B–H stretches of aminoborane with 4 quanta

In aminoborane (SMILES BN), take 2 B–H bonds that share their B atom, namely those of the BH₂ group, and no other motion. With Δrᵢ a bond's extension and Morse parameters a = 1.63 Å⁻¹, let xᵢ = aᵢΔrᵢ ∈ ℝ, pᵢ = −i∂/∂xᵢ and yᵢ = 1 − exp(−xᵢ). Masses, angles and B3LYP/def2-SVP force constants, rounded, give in cm⁻¹

H = 48.5(p₁² + p₂²) − 4.27p₁p₂ + 35000(y₁² + y₂²) + 520y₁y₂.

With eigenvalues E₀ ≤ E₁ ≤ … counted by multiplicity, enclose the cluster E₁₀ to E₁₄, in which the bonds share 4 quanta. All claims are about this model, not about experiment.

Bounds, including derived ones and the highest Ritz value, are rounded outwards (lower ones down, upper ones up), and the fraction paid for each cross term is rounded up. Percentages come from the printed numbers.

Uncoupled, the Morse levels are 2605.763(v + ½) − 48.5(v + ½)². In products of those states the cluster's diagonal energies are 12036.2 for |40⟩, |04⟩; 12329.3 for |31⟩, |13⟩; 12427.1 for |22⟩. Moving one quantum gives elements such as ⟨40|H|31⟩ = −81.9 and ⟨31|H|22⟩ = −100.7; for harmonic bonds 1 and 2 with a single quantum it would be −2.135·26.86 + 260/26.86 = −47.7, where 26.86 is √(35000/48.5). The eigenvalues of this block are the usual local-mode estimate, and are not bounds.

To count levels, pay for each cross term out of its two squares (2|ab| ≤ a² + b²). That leaves 0.955 of the pᵢ² terms and 0.992 of the yᵢ² terms, so H is at least a sum of Morse oscillators with levels 2536.252(v + ½) − 46.3175(v + ½)². It gives E₁₀ ≥ 11731.7, which is 274 too low. But it has just 15 states with at most 4 quanta, and the lowest of the others, |05⟩, proves E₁₅ ≥ 13804.8.

That is 1271 above the highest Ritz value in those 15 products, 12533.63, so Temple's inequality, with that Ritz vector's variance, gives E₁₄ ≥ 12509.72. For the other levels it would divide by spacings inside the cluster. Lehmann's method needs only the outer gap: if (H − λ)(H − 13804.8) is negative on a j-dimensional space, then E_(15−j) > λ. The table gives the distance between Lehmann's and Ritz's bounds before rounding (but with their floating-point margins), for three levels and for the widest in the cluster, which is also given relative to the cluster's spread of 521.

quanta in the basis | functions | E₀ | E₁₀ | E₁₄ | widest | widest/spread | time
≤ 4 | 15 | 0.00014 | 11 | 24 | 24 | 4.6% | 20 ms
≤ 6 | 28 | 2.3×10⁻⁶ | 2.2 | 1.4 | 4.3 | 0.83% | 30 ms
≤ 8 | 45 | 4.0×10⁻⁷ | 0.042 | 0.043 | 0.056 | 0.011% | 30 ms
≤ 10 | 66 | 4.2×10⁻⁷ | 0.0014 | 0.0015 | 0.0020 | 0.00038% | 50 ms

The best enclosures are 2580.85039 ≤ E₀ ≤ 2580.85040 and the following. The last column is the Ritz state's weight on products with all quanta in one bond, uncertified.

level | enclosure | block's eigenvalue | which is | weight
E₁₀ | [12005.8246, 12005.8261] | 12009.60 | too high | 0.90
E₁₁ | [12011.3656, 12011.3673] | 12015.23 | too high | 0.94
E₁₂ | [12242.7655, 12242.7674] | 12247.26 | too high | 0.09
E₁₃ | [12350.8127, 12350.8148] | 12355.12 | too high | 0.06
E₁₄ | [12527.0250, 12527.0265] | 12530.92 | too high | 0.01

The same calculation encloses the lower clusters. The lowest 2 levels of a cluster span [90.120, 90.121] with 1 quantum, [54.195, 54.196] with 2, [22.191, 22.193] with 3 and [5.5395, 5.5427] with 4. So for these B–H bonds the span provably shrinks from 1 to 4 quanta.

Gaps and ratios use the printed bounds unless stated. Intermediate decimals and uncertified values are each rounded from full precision.